Bounds on the pair-binding energy of an open chain of 12 sites in the attractive Hubbard model

The 12 sites have one orbital each, and the 11 bonds are 1–2–…–12. The Hamiltonian is H = −t Σ hᵢⱼ + U Σ nᵢ↑nᵢ↓, where hᵢⱼ = Σσ (c†ᵢσ cⱼσ + h.c.) hops along a bond. Here t = 1 and U = −8, so energies are in units of t.

E(N) is the lowest energy of this finite lattice model with N electrons and any spin. We bound Δ = E(12) + E(10) − 2E(11).

Bounds are rounded outwards (lower ones down, upper ones up). Differences and percentages come from the printed numbers.

The one-electron levels are ±1.942, ±1.771, ±1.497, ±1.136, ±0.709 and ±0.241, so 11 free electrons leave an open shell, with one in the orbital at −0.241. Site by site, the frontier orbital is (0.39, 0.09, −0.37, −0.18, 0.32, 0.26, −0.26, −0.32, 0.18, 0.37, −0.09, −0.39) at −0.241.

energy | N = 10 | N = 11 | N = 12 | second difference
free electrons | −14.110 | −14.351 | −14.592 | 0.000
least interaction energy | −40 | −40 | −48 | −8
best determinant found (upper bounds) | −42.476 | −43.666 | −50.710 | −5.854
Lanczos vector (upper bounds) | −43.596 | −45.255 | −51.728 | −4.814

The Lanczos vectors have spins 0, 1/2 and 0. To prove Δ < 0, a lower bound on E(11) must exceed the mean of its neighbours' upper bounds, −47.662. For each N we minimize ⟨H⟩ over moments for which ⟨A†B⟩ is a positive semidefinite matrix and ⟨A†(Σnᵢ − N)⟩ = 0, averaging over the symmetry (1↔12, 2↔11, 3↔10, 4↔9, 5↔8, 6↔7), and verify the dual solution in interval arithmetic. For N = 11 every multiplet has a member with total Sᶻ = ½, so that is fixed too. Rung 0 draws A and B from 1, cᵢσ, nᵢ, nᵢ↑nᵢ↓, cᵢ↑cᵢ↓ and the spins Sᵢ, and each later rung adds a family, all together with adjoints, spin-rotated images and i ↔ j.

rung | added | most moments | seconds | E(10) ≥ | E(11) ≥ | E(12) ≥ | Δ ≥ | Δ ≤
0 | – | 468 | 0.2 | −54.111 | −54.352 | −62.593 | −26.194 | 13.380
1 | nᵢ↓cᵢ↑ on the 12 sites | 672 | 0.3 | −44.449 | −46.974 | −52.788 | −6.727 | −1.376
2 | c†ⱼ↓cᵢ↑cᵢ↓ on the 11 bonds | 1322 | 1.6 | −44.327 | −46.549 | −52.602 | −6.419 | −2.226
3 | nᵢcⱼ↑ on the 11 bonds | 2352 | 6.1 | −43.871 | −46.076 | −52.022 | −5.383 | −3.172
4 | c†ᵢσ cⱼσ′ and cᵢσ cⱼσ′ on the 11 bonds | 3312 | 18 | −43.871 | −46.068 | −52.022 | −5.383 | −3.188
5 | c†ₖ↓cᵢ↑cᵢ↓ on the 10 pairs i, k two bonds apart | 4477 | 31 | −43.795 | −45.957 | −51.973 | −5.258 | −3.410

Rung 1 is the first to prove Δ < 0, so no chemical potential makes N = 11 the ground state. Moving one electron between two separate copies that hold 11 each lowers their total energy by 3.410 to 5.258. Rung 3 shows that the determinants' −5.854 is too low. The last brackets on the three energies are 0.199, 0.702 and 0.245 wide, which makes that on Δ 1.848 wide, or 38% of the trial states' |Δ|.

Rung 3 gives these bounds when it is told less about the sector. With only the mean number fixed, it admits an equal mixture of 10 and 12 electrons, so no list of operators could prove Δ < 0.

rung 3 with | E(10) ≥ | E(11) ≥ | E(12) ≥ | Δ ≥ | Δ ≤
no condition on Sᶻ | −43.871 | −47.982 | −52.022 | −5.383 | 0.640
only ⟨Σnᵢ⟩ = N | −43.871 | −47.982 | −52.022 | −5.383 | 0.640

These are some of the last rung's uncertified moments, with the symmetry-averaged trial states' in brackets.

moment | N = 10 | N = 11 | N = 12
⟨n₁⟩ | 0.521 (0.512) | 0.777 (0.703) | 1.000 (1.000)
⟨n₂⟩ | 1.095 (1.223) | 1.021 (1.161) | 1.000 (1.000)
⟨n₃⟩ | 0.705 (0.530) | 0.882 (0.707) | 1.000 (1.000)
⟨n₄⟩ | 0.966 (1.131) | 0.962 (1.128) | 1.000 (1.000)
⟨n₅⟩ | 0.825 (0.686) | 0.922 (0.815) | 1.000 (1.000)
⟨n₆⟩ | 0.888 (0.918) | 0.935 (0.986) | 1.000 (1.000)
Σ⟨nᵢ↑nᵢ↓⟩ | 4.576 (4.598) | 4.650 (4.634) | 5.560 (5.583)

Around other electron numbers, rung 3 gives:

N | E(N) ≥ | E(N) ≤ | Δ ≥ | trial Δ | Δ ≤
7 | −28.937 | −28.433 | – | – | –
8 | −35.410 | −35.195 | 3.779 | 4.987 | 5.417
9 | −37.674 | −36.970 | −5.341 | −4.851 | −3.443
10 | −43.871 | −43.596 | 3.442 | 4.967 | 5.517
11 | −46.076 | −45.255 | −5.383 | −4.814 | −3.172
12 | −52.022 | −51.728 | 3.304 | 4.946 | 5.534
13 | −54.076 | −53.255 | −5.383 | −4.814 | −3.172
14 | −59.871 | −59.596 | 3.442 | 4.967 | 5.517
15 | −61.674 | −60.970 | – | – | –